Entropy of a five-colour plaquette model on the square lattice

Each site of the infinite square lattice has one of the colours a, b, c, d, e. Counting the distinct colours in it, each 2×2 block has Boltzmann weight 1 with one colour or two colours; and is otherwise forbidden. Bound κ = lim Z^(1/N), where Z sums these weights on a rectangle of N sites with free boundaries. The entropy per site is ln κ.

Bounds are rounded outwards (lower ones down, upper ones up). Gaps and percentages come from the printed numbers.

Let λₙ and μₙ be the growth factors of Z per row on an open strip and on a cylinder, with rows of n sites. Building Z column by column instead uses a matrix S that is symmetric, because the weights are mirror symmetric. Rayleigh's principle for S, with half of a strip as trial vector, gives κ^(n−m) ≥ λₙ/λₘ for odd m < n, and tr Sⁿ gives κⁿ ≤ μₙ for even n (Calkin–Wilf).

Each growth factor is the top eigenvalue of a transfer matrix T. Rows equivalent under spatial symmetry or any permutation of the states form one class, as do those joined by a slash, which continue alike. Entry (i, j) sums the weights of all rows of class j that can follow one of class i. Rows that are forbidden, or that nothing can follow, are left out.

Strip of 1, on a alone: λ₁ = 5.
Strip of 2, on aa, ab: T = [5 8; 2 2], so λ₂ = (7 + √73)/2 ≈ 7.7720. Closing it changes nothing, so μ₂ = λ₂.
Strip of 3, on aaa, aab, aba, abc: T = [5 16 8 12; 2 7 2 3; 2 4 2 0; 1 2 0 1] has the characteristic factor x³ − 14x² − 15x + 54, so λ₃ ≈ 14.768.
Cylinder of 3, on aaa, aab, abc: T = [5 24 0; 2 6 0; 0 0 1] has the characteristic factor x² − 11x − 18, so μ₃ = (11 + √193)/2 ≈ 12.446.
Strip of 4, on aaaa, aaab, aaba, aabb, aabc, abab/abba, abac, abbc, abca, abcd: T = [5 16 16 8 24 16 24 12 0 0; 2 7 7 5 6 4 6 3 0 0; 2 7 4 2 3 4 3 3 0 0; 2 10 4 2 6 4 6 6 3 6; 1 2 1 1 4 0 1 1 1 2; 2 4 4 2 0 4 0 0 0 0; 1 2 1 1 1 0 1 1 0 0; 1 2 2 2 2 0 2 1 0 0; 0 0 0 1 2 0 0 0 1 0; 0 0 0 1 2 0 0 0 0 1] maps (282, 109, 83, 106, 31, 62, 27, 36, 6, 6) to (8146, 3142, 2401, 3064, 894, 1792, 783, 1030, 174, 174), so 1030/36 ≤ λ₄ ≤ 174/6. Numerically, λ₄ ≈ 28.872.
Cylinder of 4, on aaaa, aaab, aabb/abab, aabc, abac, abcd: T = [5 32 24 0 24 0; 2 11 6 0 3 0; 2 8 6 0 0 0; 0 0 0 3 0 0; 1 2 0 0 1 0; 0 0 0 0 0 1] has the characteristic factor x⁴ − 23x³ − 17x² + 345x − 378, so μ₄ ≈ 23.120.

Each eigenvalue lies between a Rayleigh quotient and the largest ratio (Tv)ᵢ/vᵢ of a positive vector (Collatz–Wielandt), and what follows uses those enclosures unrounded, or the exact values. The table takes the best m, and gives the least gap so far in ln κ over the entropy, Δ ≈ 0.72 per site. The time at n = 5 includes finding μ₅.
n | m | κ ≥ | κ ≤ | gap/Δ | time
2 | 1 | 1.5544 | 2.7879 | 81% | <0.01 s
3 | 1 | 1.7186 | – | 67% | <0.01 s
4 | 3 | 1.9550 | 2.1929 | 16% | 0.01 s
5 | 3 | 1.9795 | – | 14% | 0.04 s
6 | 5 | 2.0192 | 2.1080 | 6.0% | 0.2 s
7 | 5 | 2.0246 | – | 5.6% | 0.3 s
8 | 7 | 2.0358 | 2.0820 | 3.1% | 11 s

The trial vector may also weight the states a, b, c, d, e along each side of the strip: (6, 6, 1, 1, 1) lifts √(λ₃/λ₁) from 1.7186 to 2.0161, and (1, 3, 1, 1, 3) lifts √(λ₅/λ₃) from 1.9795 to 2.0437.

Altogether 2.0437 ≤ κ ≤ 2.0820, so 0.714 ≤ ln κ ≤ 0.734. Averaging each interaction independently, like Pauling, gives κ ≈ 5 × 29/125 = 1.1600, whose logarithm lies 79% of Δ below the lower bound.